Extended Bose–Hubbard model on the pyrochlore lattice at fixed chemical potential: moment bootstrap

Each site of the infinite pyrochlore lattice (corner-sharing tetrahedra) holds any number of bosons, n = b†b. A site has 6 neighbours.
H = −Σ_⟨ij⟩ (b_i†b_j + h.c.) + 2 Σ_⟨ij⟩ n_i n_j + 8 Σ n_i(n_i − 1) − 15 Σ n_i.
Bound e, the lowest energy per site over all particle numbers.

Bounds and proved ranges are rounded outwards (lower ends down, upper ends up). Gaps come from the rounded bounds.

For a first lower bound, dropping (b_i − b_j)†(b_i − b_j) ≥ 0 and n_i n_j ≥ 0 from every bond leaves 8n(n − 1) − 21n on each site. For n = 0, 1, 2, … this convex function starts 0, −21, −26, −15, 12, so e ≥ −26.

Trial states give the upper bounds −10.56 from a mean-field product with ⟨n⟩ = 0.94 and |⟨b⟩| = 0.81; −10.75 from a product of clusters of 4 sites.

The bootstrap works with the moments of a large periodic lattice's ground state, which stays a ground state when averaged over the space group, complex conjugation and the global phase. Let 1 be a neighbour of site 0, and average over the choices. Then
e = −15⟨n⟩ + 8⟨b†²b²⟩ − 6⟨b₀†b₁⟩ + 6⟨n₀n₁⟩.
Minimizing this under constraints that the ground state obeys gives a lower bound. For any operators O, the matrix ⟨O†O′⟩ is positive (positivity), and ⟨[H, O]⟩ = 0 (stationarity). As no O can lower the energy, the matrix G(O, O′) = ½⟨O†[H, O′] + O′†[H, O]⟩ is positive too (stability). For example,
G(b, b) = 15⟨n⟩ − 16⟨b†²b²⟩ + 6⟨b₀†b₁⟩ − 12⟨n₀n₁⟩
G(b†, b†) = −15 + 29⟨n⟩ + 16⟨b†²b²⟩ − 6⟨b₀†b₁⟩ + 12⟨n₀n₁⟩
G(n, n) = 6⟨b₀†b₁⟩
G(b², b²) = 14⟨b†²b²⟩ − 32⟨b†³b³⟩ + 12⟨b₀†²b₀b₁⟩ − 24⟨b₀†²b₁†b₀²b₁⟩
G(b†b², b†b²) = −⟨b†²b²⟩ − 33⟨b†³b³⟩ − 16⟨b†⁴b⁴⟩ + 12⟨b₀†²b₀b₁⟩ − 12⟨b₀†²b₁†b₀²b₁⟩ + 6⟨b₀†³b₀²b₁⟩ − 12⟨b₀†³b₁†b₀³b₁⟩
G(b†², b†²) = −28 + 184⟨n⟩ + 178⟨b†²b²⟩ + 32⟨b†³b³⟩ − 24⟨b₀†b₁⟩ + 96⟨n₀n₁⟩ − 12⟨b₀†²b₀b₁⟩ + 24⟨b₀†²b₁†b₀²b₁⟩
G(b, b†b²) = −⟨b†²b²⟩ − 16⟨b†³b³⟩ + 6⟨b₀†²b₀b₁⟩ − 12⟨b₀†²b₁†b₀²b₁⟩

The first rung is positivity for the operators 1, b₀², b₀³, and b, b† and n on site 0 and its 6 neighbours. Later rungs add stationarity and stability, which grow with the moments in use, and these groups of operators with their adjoints (not counting any that the first rung has):
hops (12 operators): b_i†b_j, n_j on bonds at site 0
far (36 operators): b within two steps
cubics (62 operators): b_i, n_i b_i, n_i b_j, b_i†b_j² on the hops' bonds
pairs (25 operators): b_i², b_i b_j there
quartics (37 operators): b_i†²b_i², b_i†²b_i b_j, n_i n_j there
integers: ⟨O†(n₀ − m)(n₀ − m − 1)O′⟩ is positive, for m = 0…3 and O of degree 2 or less
Each dual certificate is checked in interval arithmetic. Its residual is controlled by a priori bounds ⟨b†ᵏbᵏ⟩ ≤ 2.4, 3.1, 2.9, 1.9, … for k = 1, 2, …, which follow from G(bᵏ, bᵏ) ≥ 0.

Each row keeps the earlier constraints. Where there was a choice, the first column shows the gap that each candidate would leave, and the best was taken. Gaps to −10.75 are relative to the size of the best trial state's hopping energy, which is 4.05.
gap if added | added | moments | largest matrix | e ≥ | gap | seconds (other candidates excluded)
– | first rung | 9 | 8 | −15.02 | 105% | 0.02
– | stationarity and stability | 29 | 8 | −15.02 | 105% | 0.02
hops 28%, far 105%, cubics 30%, pairs 105%, quartics 105%, integers 97% | hops | 89 | 20 | −11.87 | 28% | 0.05
far 28%, cubics 19%, pairs 21%, quartics 18%, integers 28% | quartics | 218 | 57 | −11.49 | 18% | 0.2
far 18%, cubics 16%, pairs 17%, integers 17% | cubics | 643 | 57 | −11.40 | 16% | 1
far 13%, pairs 16%, integers 16% | far | 1199 | 57 | −11.28 | 13% | 5
pairs 13%, integers 12% | integers | 1199 | 57 | −11.25 | 12% | 5
– | pairs | 1202 | 57 | −11.25 | 12% | 6
The last rung has 59 stationarity equations. Its gap is 21% without stability, 17% without hops, 16% without cubics, 15% without far, 15% without quartics, 13% without integers and still 12% without pairs or without stationarity.

Some optimal moments of the first and last rungs follow. They are uncertified, and quantities at an optimum use their unrounded values. Extremizing a moment on the last rung, with the energy held below the best trial state's, proves a range for it. A dash marks a first-rung moment that isn't in e, or a range that wasn't calculated.
moment | first rung | last rung | proved range
⟨n⟩ | 1.04 | 0.95 | 0.84 to 1.06
⟨b†²b²⟩ | 0.04 | 0.28 | 0.12 to 0.43
⟨b₀†b₁⟩ | 1.04 | 0.72 | 0.47 to 0.82
⟨n₀n₁⟩ | 1.073 | 0.852 | –
⟨b†³b³⟩ | – | 0.029 | –
At the last optimum, G(b, b†b²)² ≤ G(b, b) G(b†b², b†b²) reads 0.797² ≤ 3.88 × 1.35. The bounds leave open whether the density is exactly 1. In all, −11.25 ≤ e ≤ −10.75. Fitted to the last rung's moments, the operator A ≈ b₀ + 1.44n₀b₀ − 0.36 Σ_j b_j + 0.048n₀ Σ_j b_j + 0.024 Σ_j n_j b_j has ⟨A†A⟩ = 0.0028 before rounding, against 0.95 for its first term alone, so its square is a nearly tight constraint.

With stationarity, stability, hops, quartics and cubics added, at other chemical potentials:
coefficient of Σ n | e ≥ | trial state's e | ⟨n⟩
−7 | −4.91 | −4.39 | 0.51 to 0.77
−11 | −7.87 | −7.26 | 0.66 to 0.94
−19 | −15.48 | −14.80 | 0.94 to 1.22
−23 | −20.14 | −19.41 | 1.09 to 1.36